Order of two Bloch levels at Γ in an orthorhombic lattice with space group P2₁2₁2

A particle in the infinite continuum has H = −∇² + V, with

V = −0.2 C₁ + 0.2 C₂ + 0.2 C₃ + 0.1 C₄
C₁ = cos z
C₂ = cos y sin z
C₃ = sin x sin y sin z
C₄ = cos x sin 2z

The coordinates are the phases bᵢ·r of the cell's reciprocal basis, so ∇² = ∂x² + 1.5∂y² + 0.5∂z², with energies in units of ħ²b₁²/2m. Reciprocal vectors G = (h, j, l) have integer entries, and |G|² = h² + 1.5j² + 0.5l².

At Bloch vector k = (0, 0, 0), sector A is even under (x, y, z) → (−x, −y, z), and odd under (−x + π, y + π, −z). Sector B is even under (−x, −y, z) and (−x + π, y + π, −z). Bound their lowest levels, E_A and E_B, and Δ = E_B − E_A.

Bounds and percentage ranges are rounded outwards (lower limits down, upper ones up). Percentages, and bounds on Δ for this V, come from the printed numbers.

Term by term V ≥ −(0.2×1 + 0.2×1 + 0.2×1 + 0.1×1) = −0.7, and subdividing the cell proves V ≥ v = −0.387.

Sector A has symmetrized waves of kinetic energy 0.5, 1, 1.5, …, of which twelve are needed.

function | kinetic energy t | mean square
f₁ = sin z | 0.5 | 1/2
f₂ = cos x cos z | 1.5 | 1/4
f₃ = cos y | 1.5 | 1/2
f₄ = cos y cos z | 2 | 1/4
f₅ = sin 2z | 2 | 1/2
f₆ = sin x sin y | 2.5 | 1/4
f₇ = cos y cos 2z | 3.5 | 1/4
f₈ = sin x sin y cos 2z | 4.5 | 1/8
f₉ = cos x cos y sin 2z | 4.5 | 1/8
f₁₀ = cos x cos 3z | 5.5 | 1/4
f₁₁ = cos 2y sin z | 6.5 | 1/4
f₁₂ = sin x sin 2y sin z | 7.5 | 1/8

C₁f₁ = (1/2) f₅
C₂f₁ = (1/2) f₃ − (1/2) f₇
C₃f₁ = (1/2) f₆ − (1/2) f₈
C₄f₁ = (1/2) f₂ − (1/2) f₁₀
Vf₁ = 0.05 f₂ + 0.1 f₃ − 0.1 f₅ + 0.1 f₆ − 0.1 f₇ − 0.1 f₈ − 0.05 f₁₀
C₁f₃ = f₄
C₂f₃ = (1/2) f₁ + (1/2) f₁₁
C₃f₃ = (1/2) f₁₂
C₄f₃ = f₉
Vf₃ = 0.1 f₁ − 0.2 f₄ + 0.1 f₉ + 0.1 f₁₁ + 0.1 f₁₂

So f₁ has energy θ = 0.5, and squared couplings (after normalization) w₂ = 0.05²/2 = 0.00125, w₃ = 0.1² = 0.01, w₅ = 0.1² = 0.01, w₆ = 0.1²/2 = 0.005, w₇ = 0.1²/2 = 0.005, w₈ = 0.1²/4 = 0.0025 and w₁₀ = 0.05²/2 = 0.00125. Orthogonal to f₁ and f₃, H ≥ t + v ≥ 1 − 0.387 = 0.613. So E = 0.4734 is a lower bound if the Schur complement of H − E on f₁ and f₃ is nonnegative. Each other function lowers that by at most the product of its couplings over t + v − E, which leaves 1/2 × [[a, b], [b, c]], with
a = 0.0266 − 0.00125/0.6396 − 0.01/1.1396 − 0.005/1.6396 − 0.005/2.6396 − 0.0025/3.6396 − 0.00125/4.6396 ≥ 0.00997
c = 1.0266 − 0.02/1.1396 − 0.0025/3.6396 − 0.005/5.6396 − 0.0025/6.6396 ≥ 1.00709
b = 0.1
As a > 0 and ac ≥ b², E_A ≥ 0.4734. From above, f₁ + u f₃ has energy (0.5 + 0.2 u + 1.5 u²)/(1 + u²), and u = −0.099 gives E_A ≤ 0.4901.

Sector B starts at t = 0, 0.5, 1.5, …, of which ten are needed.

function | t | mean square
g₁ = 1 | 0 | 1
g₂ = cos z | 0.5 | 1/2
g₃ = cos x sin z | 1.5 | 1/4
g₄ = cos y sin z | 2 | 1/4
g₅ = cos 2z | 2 | 1/2
g₆ = sin x sin y sin z | 3 | 1/8
g₇ = cos x sin 2z | 3 | 1/4
g₈ = cos y sin 2z | 3.5 | 1/4
g₉ = sin x sin y sin 2z | 4.5 | 1/8
g₁₀ = cos x sin 3z | 5.5 | 1/4

C₁g₁ = g₂
C₂g₁ = g₄
C₃g₁ = g₆
C₄g₁ = g₇
Vg₁ = −0.2 g₂ + 0.2 g₄ + 0.2 g₆ + 0.1 g₇
C₁g₂ = (1/2) g₁ + (1/2) g₅
C₂g₂ = (1/2) g₈
C₃g₂ = (1/2) g₉
C₄g₂ = (1/2) g₃ + (1/2) g₁₀
Vg₂ = −0.1 g₁ + 0.05 g₃ − 0.1 g₅ + 0.1 g₈ + 0.1 g₉ + 0.05 g₁₀

Here θ = 0, and w₂ = 0.2²/2 = 0.02, w₄ = 0.2²/4 = 0.01, w₆ = 0.2²/8 = 0.005 and w₇ = 0.1²/4 = 0.0025. Keeping g₁ and g₂, with E = −0.047 below 1.5 − 0.387:
a = 0.047 − 0.01/1.66 − 0.0075/2.66 ≥ 0.0381
c = 0.2735 − 0.000625/1.16 − 0.005/1.66 − 0.0025/3.16 − 0.00125/4.16 − 0.000625/5.16 ≥ 0.2687
b = −0.1
As a > 0 and ac ≥ b², E_B ≥ −0.047. From above, g₁ + u g₂ has energy (−0.2 u + 0.25 u²)/(1 + 0.5 u²), and u = 0.37 gives E_B ≤ −0.037.

So far −0.5371 ≤ Δ ≤ −0.5104, which already puts B lower. Now let P project on a sector's n functions of least kinetic energy, listed above or not. Ritz's upper bound ignores the rest. Schur's lower bound keeps the couplings to them, but lowers V to −0.387 among them. Aronszajn's lowers W = V + 0.387 ≥ 0 to WP(PWP)⁻¹PW, and also bounds the second level, which Temple's inequality needs.

sector | n | Ritz (upper) | Schur | Aronszajn | Temple | (upper − best lower)/splitting | time
A | 1 | 0.500 | 0.467 | 0.470 | 0.190 | 5.8% | 4 ms
A | 4 | 0.489 | 0.473 | 0.474 | 0.437 | 2.9% | 4 ms
A | 10 | 0.4796 | 0.4767 | 0.4767 | 0.4613 | 0.56% | 4 ms
A | 22 | 0.477068 | 0.477048 | 0.477048 | 0.476804 | 0.0038% | 6 ms
A | 50 | 0.47704995 | 0.47704971 | 0.47704971 | 0.47704453 | 4.6×10⁻⁵% | 12 ms
B | 1 | 0.000 | −0.102 | −0.086 | −0.157 | 16% | 4 ms
B | 3 | −0.0372 | −0.0462 | −0.0459 | −0.0687 | 1.7% | 5 ms
B | 9 | −0.04439 | −0.04465 | −0.04464 | −0.04596 | 0.048% | 4 ms
B | 22 | −0.0446141 | −0.0446195 | −0.0446194 | −0.0446807 | 0.0010% | 6 ms

Hence −0.52166935 ≤ Δ ≤ −0.52166381, and B is lower. Among all the levels at this k (uncertified), E_A is band 2 and E_B is band 1.

First-order perturbation theory gives Δ = −0.5. Second order gives 0.5 − 0.01125/1 − 0.01/1.5 − 0.005/2 − 0.005/3 − 0.0025/4 − 0.00125/5 ≈ 0.4770417 for A, which is provably too low, by 0.0015% to 0.0016% of |Δ|. For B it gives 0 − 0.02/0.5 − 0.01/2 − 0.0075/3 ≈ −0.0475000, which is provably too low, by about 0.55% of |Δ|.

By Hellmann–Feynman, ⟨C⟩ is a level's slope in that term's amplitude. Every term has mean 0 in f₁ and g₁. The means in the converged states are uncertified, and the last column is proved.

term | mean in state A | in state B | Δ without the term
C₁ | 0.07 | 0.35 | [−0.492, −0.491]
C₂ | −0.11 | −0.05 | [−0.529, −0.528]
C₃ | −0.03 | −0.02 | [−0.524, −0.523]
C₄ | −0.03 | −0.02 | [−0.523, −0.522]